Choosing moments to bound the energy of a six-site piece of the triangular lattice in the Hubbard model

The sites, with one orbital each, lie on a triangular grid:

 1   2
   3   4   5
         6

The eight nearest-neighbour bonds are 1–2–3–4–5–6, 1–3, 2–4 and 4–6. The Hamiltonian is H = −t Σ hᵢⱼ + U Σ nᵢ↑nᵢ↓, where hᵢⱼ = Σσ (c†ᵢσ cⱼσ + h.c.) hops along a bond. Here t = 1 and U = 4, so energies are in units of t.

E₀ is the lowest energy of this finite lattice model with four electrons. Which of 10 families of constraints raise a lower bound on it most cheaply?

Bounds are rounded outwards (lower ones down, upper ones up). Unless stated otherwise, gaps and percentages come from the printed numbers.

The one-electron levels are −2.842, −1.507, 0.507, 1 (twice) and 1.842, so four free electrons close a shell below a gap of 2.014, at a total of −8.70. With the interaction, the best determinant found, which breaks spin symmetry with |n↑ − n↓| up to 0.15, gives E₀ ≤ −6.02193, and a numerical eigenvector of spin 0 over 225 determinants gives E₀ ≤ −6.87096. Their difference, 0.84903, serves as the correlation energy.

A ground state makes the matrix ⟨A†B⟩ positive semidefinite for A, B in any list of operators, and has ⟨A†(Σnᵢ − 4)⟩ = 0, so the least ⟨H⟩ under these conditions is a lower bound. The first list has 1, cᵢσ, nᵢ, nᵢ↑nᵢ↓, cᵢ↑cᵢ↓, the spins Sᵢ and their adjoints. Averaging over spin rotations and the four permutations of the sites that preserve H leaves 62 unknown moments, and the bound is −8.69836, which up to rounding is no better than dropping the interaction. No state has the optimal moments found. They make site 4 empty, single and double with probabilities p₀ = 0.292, p₁ = 0.708 and p₂ = 0.000, for which Cauchy–Schwarz limits √(⟨h₂₄⟩² + ⟨h₃₄⟩² + ⟨h₄₅⟩² + ⟨h₄₆⟩²) to √(8p₁)(√p₀ + √p₂) = 1.29, yet they have √(0.660² + 0.660² + 1.167² + 1.167²) = 1.90.

At site 2 the equations of motion are
  [c₂↑, H] = −c₁↑ − c₃↑ − c₄↑ + 4n₂↓c₂↑,
  [n₂↓c₂↑, H] = 4n₂↓c₂↑ − (n₂↓c₁↑ − S⁻₂c₁↓ + c†₁↓c₂↑c₂↓) − (n₂↓c₃↑ − S⁻₂c₃↓ + c†₃↓c₂↑c₂↓) − (n₂↓c₄↑ − S⁻₂c₄↓ + c†₄↓c₂↑c₂↓).
They suggest some of these 10 candidates, each taken together with adjoints, spin-rotated images and i ↔ j:
- Hubbard operators: nᵢ↓cᵢ↑ on the 6 sites
- spin-flip hops: c†ᵢ↑cⱼ↓ on the 8 bonds
- triplet pairs: cᵢ↑cⱼ↑ on the 8 bonds
- spin-dressed electrons: Sᶻᵢcⱼ↑ + S⁻ᵢcⱼ↓ on the 8 bonds
- charge-dressed electrons: nᵢcⱼ↑ on the 8 bonds
- spin twists: Sᵢ×Sⱼ on the 8 bonds
- assisted hops: Σσ (nᵢ,−σ − ½)c†ᵢσ cⱼσ on the 8 bonds
- distant spin dressings: Sᶻᵢcₖ↑ + S⁻ᵢcₖ↓ on the 5 pairs i, k two bonds apart
- two-site density matrices: ρ ⪰ 0 on the 8 bonds
- four-site density matrices: ρ ⪰ 0 on the 9 connected sets of four

Each round tries every candidate left. The table gives the share of the remaining gap that it closes, and in brackets the moments that it adds. Of those that close at least 2% and a third of the round's largest share, the best per added moment is kept. A row ends when its family is kept. We stop after six rounds. Figures for sets whose bounds aren't printed use unrounded values.

candidate | round 1 | round 2 | round 3 | round 4 | round 5 | round 6
Hubbard operators | 92% (22) | 86% (9)
spin-flip hops | 12% (47) | 11% (39) | 2% (39) | 1% (31) | <0.1% (25) | 0% (17)
triplet pairs | 0% (10) | 0.3% (10) | 0% (10) | 0% (10) | 0% (10) | 0% (2)
spin-dressed electrons | 0% (76) | 39% (63) | 75% (78) | 64% (100)
charge-dressed electrons | 36% (73) | 34% (60) | 51% (75) | 32% (107) | 71% (112)
spin twists | 0% (10) | 2% (10) | 0.5% (10) | 0.1% (10) | 0% (10) | 0% (10)
assisted hops | 62% (155) | 23% (142) | 19% (140) | 13% (140) | 1% (131) | 2% (102)
distant spin dressings | 0% (31) | 1% (31) | 61% (37)
two-site density matrices | 55% (13)
four-site density matrices | 98% (2092) | 95% (2079) | 94% (2070) | 95% (2036) | 97% (1947) | 96% (1852)

round | added | moments | largest block | seconds for the kept set | E₀ ≥ | gap/correlation energy
1 | two-site density matrices | 75 | 8 | 0.07 | −7.68967 | 96%
2 | Hubbard operators | 84 | 8 | 0.09 | −6.98959 | 14%
3 | distant spin dressings | 121 | 12 | 0.1 | −6.91751 | 5.5%
4 | spin-dressed electrons | 221 | 20 | 0.1 | −6.88762 | 2.0%
5 | charge-dressed electrons | 333 | 28 | 0.2 | −6.87574 | 0.56%
6 | four-site density matrices | 2185 | 28 | 15 | −6.87117 | 0.025%

The spin-dressed electrons work together with the two-site density matrices: they raise the bound by under 0.001 in round 1, but by 0.320 in round 2. Once the Hubbard operators are in, the gain from four-site density matrices falls from 0.777 to 0.111.

Here are some uncertified moments of the optima found, beside the symmetry-averaged trial state's. Some spin correlations are left out.

moment | round 1 | round 2 | round 6 | trial state
⟨n₁⟩ | 0.727 | 0.671 | 0.620 | 0.620
⟨n₂⟩ | 0.622 | 0.631 | 0.641 | 0.641
⟨n₄⟩ | 0.788 | 0.701 | 0.679 | 0.679
⟨n₅⟩ | 0.621 | 0.683 | 0.709 | 0.709
⟨n₁↑n₁↓⟩ | 0.019 | 0.032 | 0.037 | 0.037
⟨n₂↑n₂↓⟩ | 0.026 | 0.044 | 0.047 | 0.047
⟨n₄↑n₄↓⟩ | 0.021 | 0.058 | 0.062 | 0.062
⟨n₅↑n₅↓⟩ | 0.028 | 0.042 | 0.050 | 0.050
⟨h₁₂⟩ | 1.048 | 1.092 | 1.107 | 1.107
⟨h₂₃⟩ | 1.153 | 1.168 | 1.191 | 1.191
⟨h₂₄⟩ | 0.892 | 0.654 | 0.605 | 0.605
⟨h₄₅⟩ | 1.039 | 1.066 | 1.089 | 1.089
⟨h₅₆⟩ | 1.164 | 1.248 | 1.258 | 1.258
⟨S₁·S₂⟩ | – | – | −0.172 | −0.172
⟨S₂·S₃⟩ | – | – | −0.203 | −0.202
⟨S₂·S₄⟩ | – | – | −0.047 | −0.047
⟨S₄·S₅⟩ | – | – | −0.164 | −0.164

The mean occupations per one-electron orbital, each rounded on its own, are:

level | round 1 | round 2 | round 6 | trial state
−2.842 | 1.976 | 1.942 | 1.917 | 1.917
−1.507 | 1.866 | 1.796 | 1.868 | 1.868
0.507 | 0.051 | 0.154 | 0.056 | 0.056
1.000 | 0.042 | 0.053 | 0.063 | 0.063
1.842 | 0.022 | 0.002 | 0.033 | 0.033

With the multipliers checked in interval arithmetic, the families kept give −6.87117 ≤ E₀ ≤ −6.87096. For other values of U, here is the bracket with the first list and Hubbard operators, and the share of it that one more family closes. Families that would need 1800 moments or more in the original model are left out.

U | −8 | −2 | 1 | 2 | 8 | 16
E₀ ≤ | −18.597 | −10.324 | −8.091 | −7.597 | −6.042 | −5.353
E₀ ≥ | −18.942 | −10.397 | −8.107 | −7.649 | −6.331 | −5.809
spin-flip hops | 0% | 0% | 0% | 0% | 0.3% | 2%
triplet pairs | 0% | 0% | 0% | 0% | 0% | 0%
spin-dressed electrons | 13% | 50% | 72% | 72% | 72% | 73%
charge-dressed electrons | 41% | 59% | 70% | 66% | 51% | 55%
spin twists | 0% | 0% | 0% | 0% | 0% | 0%
assisted hops | 9% | 5% | 10% | 10% | 26% | 41%
distant spin dressings | 9% | 44% | 58% | 61% | 69% | 65%
two-site density matrices | 9% | 9% | 8% | 8% | 25% | 31%